Temple and Schur bounds for Cu₂Ni₂Cr as a fan of 3 triangles

Sites 1, 4 are Cu²⁺ (s = 1/2); sites 2, 3 are Ni²⁺ (s = 1); site 5 is Cr³⁺ (s = 3/2). H = Σ J Sᵢ·Sⱼ over 7 bonds (model values, cm⁻¹):
J = 20 on 1–2, 3–4
J = 12 on 2–3, 2–5, 3–5
J = −10 on 1–5, 4–5
Bound E(S), the lowest energy of total spin S, and find the ground state's spin.

Bounds are rounded outwards (lower ones down, upper ones up), and the terms of Schur's sum are rounded up. Errors and differences come from the printed numbers.

With S(…) summing spins, H is H₀ = −10 S(1,4)·S₅ + 12 S(1,4,5)·S₃ + 12 S(1,3,4,5)·S₂ plus V = 8 S₁·S₂ − 12 S₁·S₃ − 12 S₂·S₄ + 8 S₃·S₄. If S(1,4), S(1,4,5) and S(1,3,4,5) have spins a, b and c, H₀ has Kambe's levels ε = 5 a(a+1) − 11 b(b+1) + 6 S(S+1) − 5.25. Piece by piece,
  8 S₁·S₂ ≥ −8×(1/2)×(1 + 1) = −8
  −12 S₁·S₃ ≥ −12×(1/2)×1 = −6
  −12 S₂·S₄ ≥ −12×1×(1/2) = −6
  8 S₃·S₄ ≥ −8×(1/2)×(1 + 1) = −8
So V ≥ −8 − 6 − 6 − 8 = −28.

By Weyl, a sector's nth level is at least its nth ε − 28; ρ is this bound for n = 2. Its first Kambe state has ⟨H⟩ = η ≥ E, where each bond of V adds J × projection factors × the dot product of the groups it joins. V's squared elements w to other states follow from 6j symbols, and only nonzero ones are listed. Temple gives E ≥ η − Σw/(ρ − η) if η < ρ. The Schur complement gives E ≥ L if L < ρ and Σ w/(ε − 28 − L) ≤ η − L.

S = 1/2, 7 multiplets: (a, b, c) = (1, 5/2, 3/2) at ε = −87, (0, 3/2, 1/2) at −42, (0, 3/2, 3/2) at −42, (1, 3/2, 1/2) at −32, …
  η = −87 + 8×(7/25)×(−5/2) − 12×(1/5)×(−7/2) − 12×(7/25)×(−5/2) + 8×(1/5)×(−7/2) = −81.4, and ρ = −70.
  To (0, 3/2, 1/2) at −42: w = (8 + 12)²×1/8 = 50
  To (0, 3/2, 3/2) at −42: w = (2×8 + 3×12 + 2×12 + 3×8)²×1/40 = 250
  To (1, 3/2, 1/2) at −32: w = (8 − 12)²×3/40 = 1.2
  To (1, 3/2, 3/2) at −32: w = (2×8 + 3×12 − 2×12 − 3×8)²×3/200 = 0.24
  Temple: E ≥ −81.4 − 301.44/11.4 ≥ −107.85.
  Schur: L = −93.97 works, as 50/23.97 + 250/23.97 + 1.2/33.97 + 0.24/33.97 ≤ 2.086 + 10.43 + 0.036 + 0.008 = 12.56 ≤ 12.57.

S = 3/2, 10 multiplets: (a, b, c) = (1, 5/2, 3/2) at ε = −69, (1, 5/2, 5/2) at −69, (0, 3/2, 1/2) at −24, (0, 3/2, 3/2) at −24, …
  η = −69 + 8×(7/25)×(−1) − 12×(1/5)×(−7/2) − 12×(7/25)×(−1) + 8×(1/5)×(−7/2) = −65.08. The lowest ε is degenerate, so Weyl's E ≥ −97 stands.

S = 5/2, 8 multiplets: (a, b, c) = (1, 5/2, 3/2) at ε = −39, (1, 5/2, 5/2) at −39, (1, 5/2, 7/2) at −39, (0, 3/2, 3/2) at 6, …
  η = −39 + 8×(7/25)×(3/2) − 12×(1/5)×(−7/2) − 12×(7/25)×(3/2) + 8×(1/5)×(−7/2) = −37.88. The lowest ε is degenerate, so Weyl's E ≥ −67 stands.

Diagonalization certifies −88.341 ≤ E(1/2) ≤ −88.340. Errors from that upper end, relative to η − E ≈ −81.4 + 88.34 = 6.94, with Schur and Ritz keeping the lowest Kambe states exactly:
  Weyl: ≥ −115 (384%)
  Temple: ≥ −107.85 (281%)
  1 state: ≥ −93.97 (81%), ≤ −81.4 (100%)
  3 states: ≥ −88.56 (3.2%), ≤ −87.93 (5.9%)
  5 states: ≥ −88.54 (2.9%), ≤ −87.94 (5.8%)
Second-order perturbation theory, −81.4 − 50/45 − 250/45 − 1.2/55 − 0.24/55 ≈ −88.09, is too high by 3.6% of η − E.

For other spins Weyl gives E(7/2) ≥ −25 from (1, 5/2, 5/2), E(9/2) ≥ 29 from (1, 5/2, 7/2). That leaves S = 1/2 and 3/2 open. With every sector diagonalized, E(1/2) ≤ −88.34 and any other spin has E ≥ −74.885, so 1/2 is lowest, by at least 13.455 cm⁻¹.